Stretching zero-point energy of 2,2-difluoropropane

Consider the 6 bonds to hydrogen of 2,2-difluoropropane (SMILES CC(C)(F)F), leaving out all other motion: 1 and 2 are C–H (1.100 Å, a = 1.92 Å⁻¹); 3, 4, 5 and 6 are C–H (1.099 Å, a = 1.92 Å⁻¹). With Δrᵢ a bond's extension and aᵢ its Morse parameter, let xᵢ = aᵢΔrᵢ ∈ ℝ, pᵢ = −i∂/∂xᵢ and yᵢ = 1 − exp(−xᵢ). Wilson's kinetic matrix and B3LYP/def2-SVP force constants, rounded and without couplings under 0.4%, give symmetric matrices g and f. In cm⁻¹, H = p·gp + y·fy, with

p·gp = 66.8(p₁² + p₂² + p₃² + p₄² + p₅² + p₆²) − 3.4(p₁p₃ + p₁p₄ + p₂p₅ + p₂p₆ + p₃p₄ + p₅p₆),
y·fy = 36800(y₁² + y₂²) + 36700(y₃² + y₄² + y₅² + y₆²).

Bound its lowest eigenvalue E. All claims are about this model, not about experiment.

Bounds, including any figure marked "at least", are rounded outwards (lower ones down, upper ones up); within lower bounds, ε and d·η/2 are rounded up, and the bonds' energies down. The percentages below come from the printed numbers.

Uncoupled, each bond would be a Morse oscillator with energy √(gᵢᵢfᵢᵢ) − gᵢᵢ/4, in all 2·1551.178 + 4·1549.046 = 9298.540. Since |2gᵢⱼpᵢpⱼ| ≤ ε(gᵢᵢpᵢ² + gⱼⱼpⱼ²) for ε = |gᵢⱼ|/√(gᵢᵢgⱼⱼ), and likewise for f, paying for the cross terms leaves the shares (0.948, 0.948, 0.948, 0.948, 0.948, 0.948) of the gᵢᵢ and (1, 1, 1, 1, 1, 1) of the fᵢᵢ. So E ≥ 2·1510.73 + 4·1508.66 = 9056.1, and with one quantum in bond 3 the next level is at least 11978.43.

Completing a square with any vector field F(x) gives p·gp ≥ div F − F·g⁻¹F. Take F = N(y − η) for a matrix N with diagonal d, so that div F = Σdᵢ(1 − yᵢ), and put η = f⁻¹d/2. What remains is a quadratic form, and

E ≥ tr N − d·η/2 whenever f − Nᵀg⁻¹N ⪰ 0.

For N = diag(1527.5, 1527.5, 1525.3, 1525.3, 1525.3, 1525.3) that matrix has the pivots 1820, 1820, 1370, 5.42, 1370, 5.42, and E ≥ 9156.2 − 95.10. The choice N = √(gf) makes the matrix vanish. Its trace is half the sum of the harmonic frequencies 3052.1, 3052.1, 3171.1, 3171.1, 3174.0, 3174.0, which before their rounding is at least 9397.196. It has d = (1567.62, 1567.62, 1565.49, 1565.49, 1565.49, 1565.49) and η = (0.0213, 0.0213, 0.0213, 0.0213, 0.0213, 0.0213), whose unrounded values give d·η/2 ≤ 100.168.

From above, take the product of exp(−bᵢ(1 − mᵢ)xᵢ + bᵢyᵢ), with b = (23.47, 23.47, 23.44, 23.44, 23.44, 23.44) and means ⟨y⟩ = m = (0.0213, 0.0213, 0.0213, 0.0213, 0.0213, 0.0213). Its energy is 4599.28 (kinetic) + 4599.26 (variances) + 99.99 (m·fm). Ritz's method multiplies it by polynomials in y. Each distance below is to the best opposite bound, 9297.040198 or 9297.040199, relative to the anharmonic correction 100.168.

method | bound | distance | time
N diagonal | ≥ 9061.10 | 236% | 20 ms
N on bonds that meet (18 entries) | ≥ 9297.028 | 0.012% | 20 ms
N full (36 entries) | ≥ 9297.028 | 0.012% | 7 ms
degree 0 (1 function) | ≤ 9298.6 | 1.6% | 30 ms
degree 2 (28 functions) | ≤ 9297.063 | 0.023% | 30 ms
degree 4 (210 functions) | ≤ 9297.040235 | 3.7×10⁻⁵% | 60 ms
degree 6 (924 functions) | ≤ 9297.040199 | 1.0×10⁻⁶% | 60 ms

Temple's inequality, with the variance 0.002114 at degree 6 and the next level's bound 11978.43, gives E ≥ 9297.040198. That beats the full N. So 9297.040198 ≤ E ≤ 9297.040199 for 2,2-difluoropropane, and the uncoupled value is too high by at least 1.4.

Forcing some entries of N to zero, and maximizing its trace again, shows what the 5 kinds of pair with the largest |NᵢⱼNⱼᵢ| are worth; the loss is the fall in the lower bound. Couplings are relative to the geometric mean of the diagonal, and the correlation of the y's is the Ritz state's.

pairs | bonds | in g | in f | correlation | loss
(1,3) (1,4) (2,5) (2,6) | C–H, C–H | −0.025 | 0 | −0.013 | 110
(3,4) (5,6) | C–H, C–H | −0.025 | 0 | −0.013 | 78
(3,5) (4,6) | C–H, C–H | 0 | 0 | 0.000 | <0.3
(3,6) (4,5) | C–H, C–H | 0 | 0 | 0.000 | <0.3
(1,5) (1,6) (2,3) (2,4) | C–H, C–H | 0 | 0 | 0.000 | <0.3

For other masses, recalculate the full N, and the Ritz value at degree 6 with b and m adapted to the new g. A deuteron on bond 1 makes g₁₁ = 35.99 and 8887.400 ≤ E ≤ 8887.413. A deuteron on bond 3 makes g₃₃ = 35.99 and 8887.967 ≤ E ≤ 8887.981. In this model deuterium therefore prefers bond 1 (C–H), by at least 0.55 cm⁻¹.

Gaps and ratios use the printed bounds unless stated. Intermediate decimals and uncertified values are each rounded from full precision. The final lower bound is from Temple's inequality.